Where the heavier nuclei go in LiH₅⁷⁺ as a piece of the square lattice

Sites 1–6 are fixed in the xy plane at (0,0), (0,1), (1,1), (1,2), (2,2) and (3,2), in units of 0.7. Arrangement I has Li on 1; II has Li on 2; III has Li on 3; IV has Li on 4; V has Li on 5; VI has Li on 6. The other sites hold protons. An electron in ℝ³ has H = −½Δ − Σ Zᵢ/rᵢ in atomic units, Zᵢ being the 6 charges and rᵢ its distances to them. How do I, II, III, IV, V and VI rank by the ground energy E, and by E + U with the nuclear repulsion U?

Bounds are rounded outwards (lower ones down, upper ones up). Differences and the percentage come from the printed bounds.

First, each one's point group, its repulsion, and the upper bound from an atomic orbital exp(−Zᵢrᵢ) on the best site:
I (Cs): U = 7/0.7 + 5/√0.98 + 1/1.4 + 5/√2.45 + 3/√3.92 + 1/√4.9 + 3/√6.37 is in [22.11505, 22.11506]. Site 1 feels the potential 1/0.7 + 1/0.990 + 1/1.57 + 1/1.98 + 1/2.52 ≈ 3.98, and gives E ≤ −8.40.
II (Cs): U = 9/0.7 + 5/√0.98 + 1/1.4 + 5/√2.45 + 1/√3.92 + 3/√4.9 + 1/√6.37 is in [24.07312, 24.07313]. Site 2 feels the potential 2/0.7 + 1/0.990 + 1/1.57 + 1/2.21 ≈ 4.96, and gives E ≤ −9.31.
III (Cs): U = 9/0.7 + 7/√0.98 + 1/1.4 + 5/√2.45 + 1/√3.92 + 1/√4.9 + 1/√6.37 is in [25.18992, 25.18993]. Site 3 feels the potential 2/0.7 + 2/0.990 + 1/1.57 ≈ 5.51, and gives E ≤ −9.86.
IV (Cs): U = 9/0.7 + 5/√0.98 + 3/1.4 + 5/√2.45 + 1/√3.92 + 1/√4.9 + 1/√6.37 is in [24.59819, 24.59820]. Site 4 feels the potential 2/0.7 + 1/0.990 + 1/1.4 + 1/1.57 ≈ 5.22, and gives E ≤ −9.57.
V (Cs): U = 9/0.7 + 5/√0.98 + 1/1.4 + 5/√2.45 + 3/√3.92 + 1/√4.9 + 1/√6.37 is in [24.17977, 24.17978]. Site 5 feels the potential 2/0.7 + 1/0.990 + 1/1.57 + 1/1.98 ≈ 5.01, and gives E ≤ −9.36.
VI (Cs): U = 7/0.7 + 3/√0.98 + 3/1.4 + 5/√2.45 + 1/√3.92 + 3/√4.9 + 3/√6.37 is in [21.41667, 21.41668]. Site 6 feels the potential 1/0.7 + 1/1.4 + 1/1.57 + 1/2.21 + 1/2.52 ≈ 3.63, and gives E ≤ −8.06.

By Lieb's monotonicity theorem, E can't fall if none of the 15 distances shrinks. No matching of equal nuclei does that for any two of I, II, III, IV, V and VI.

Write E = −k²/2. Relative to −½Δ + k²/2, each k/rᵢ has the eigenvalue 1/n on the nth shell of Sturmians (hydrogen orbitals with exponent k) about its site. Raising these to 1/(N+1) past shell N can only strengthen the attraction, and dropping them only weaken it, so finite matrices enclose E (Birman–Schwinger). The table has these enclosures, and how many of the 15 pairs they order.
N | I | II | III | IV | V | VI | by E | by E+U | time
2 | [−11.3, −6.5] | [−11.6, −7.2] | [−11.6, −7.5] | [−11.6, −7.3] | [−11.5, −7.1] | [−11.2, −6.0] | 0 | 0 | 90 ms
4 | [−9.32, −7.84] | [−9.99, −8.77] | [−10.29, −9.42] | [−10.10, −9.14] | [−9.94, −8.76] | [−9.04, −7.42] | 3 | 6 | 0.1 s
6 | [−8.93, −8.37] | [−9.70, −9.26] | [−10.12, −9.85] | [−9.91, −9.62] | [−9.67, −9.27] | [−8.58, −7.96] | 10 | 11 | 0.3 s
8 | [−8.82, −8.56] | [−9.62, −9.43] | [−10.07, −9.95] | [−9.85, −9.72] | [−9.60, −9.41] | [−8.45, −8.16] | 14 | 13 | 1.2 s
10 | [−8.78, −8.64] | [−9.60, −9.48] | [−10.046, −9.982] | [−9.830, −9.758] | [−9.564, −9.470] | [−8.41, −8.24] | 14 | 15 | 5.6 s

N = 10 leaves open II/V in E. The ground state is invariant under its point group, and the same shells give a floor ρ under the second invariant level. So an invariant Gaussian trial function with variance σ² has Temple's E ≥ ⟨H⟩ − σ²/(ρ − ⟨H⟩).
II: 492 functions (17 s) give E ≤ ⟨H⟩ ≤ −9.553854 and σ² ≤ 0.000460; with ρ = −6.42, E(II) ≥ −9.553854 − 0.000460/3.133854 ≥ −9.55401.
V: 492 functions (17 s) give E ≤ ⟨H⟩ ≤ −9.529528 and σ² ≤ 0.000469; with ρ = −6.54, E(V) ≥ −9.529528 − 0.000469/2.989528 ≥ −9.52969.

With the best bounds above, the differences in E are IV − III in [0.15, 0.29], II − IV in [0.203, 0.277], V − II in [0.02416, 0.02449], I − V in [0.74, 0.89] and VI − I in [0.23, 0.54]. So III < IV < II < V < I < VI. The widest enclosure is 11% of the least difference between III and VI, 1.572. Despite a smaller U, II binds the electron better than V. The single orbitals wrongly put V below II. The differences in E + U are I − VI in [0.15, 0.47], II − I in [1.04, 1.19], V − II in [0.13080, 0.13115], IV − V in [0.117, 0.191] and III − IV in [0.30, 0.44]. So VI < I < II < V < IV < III.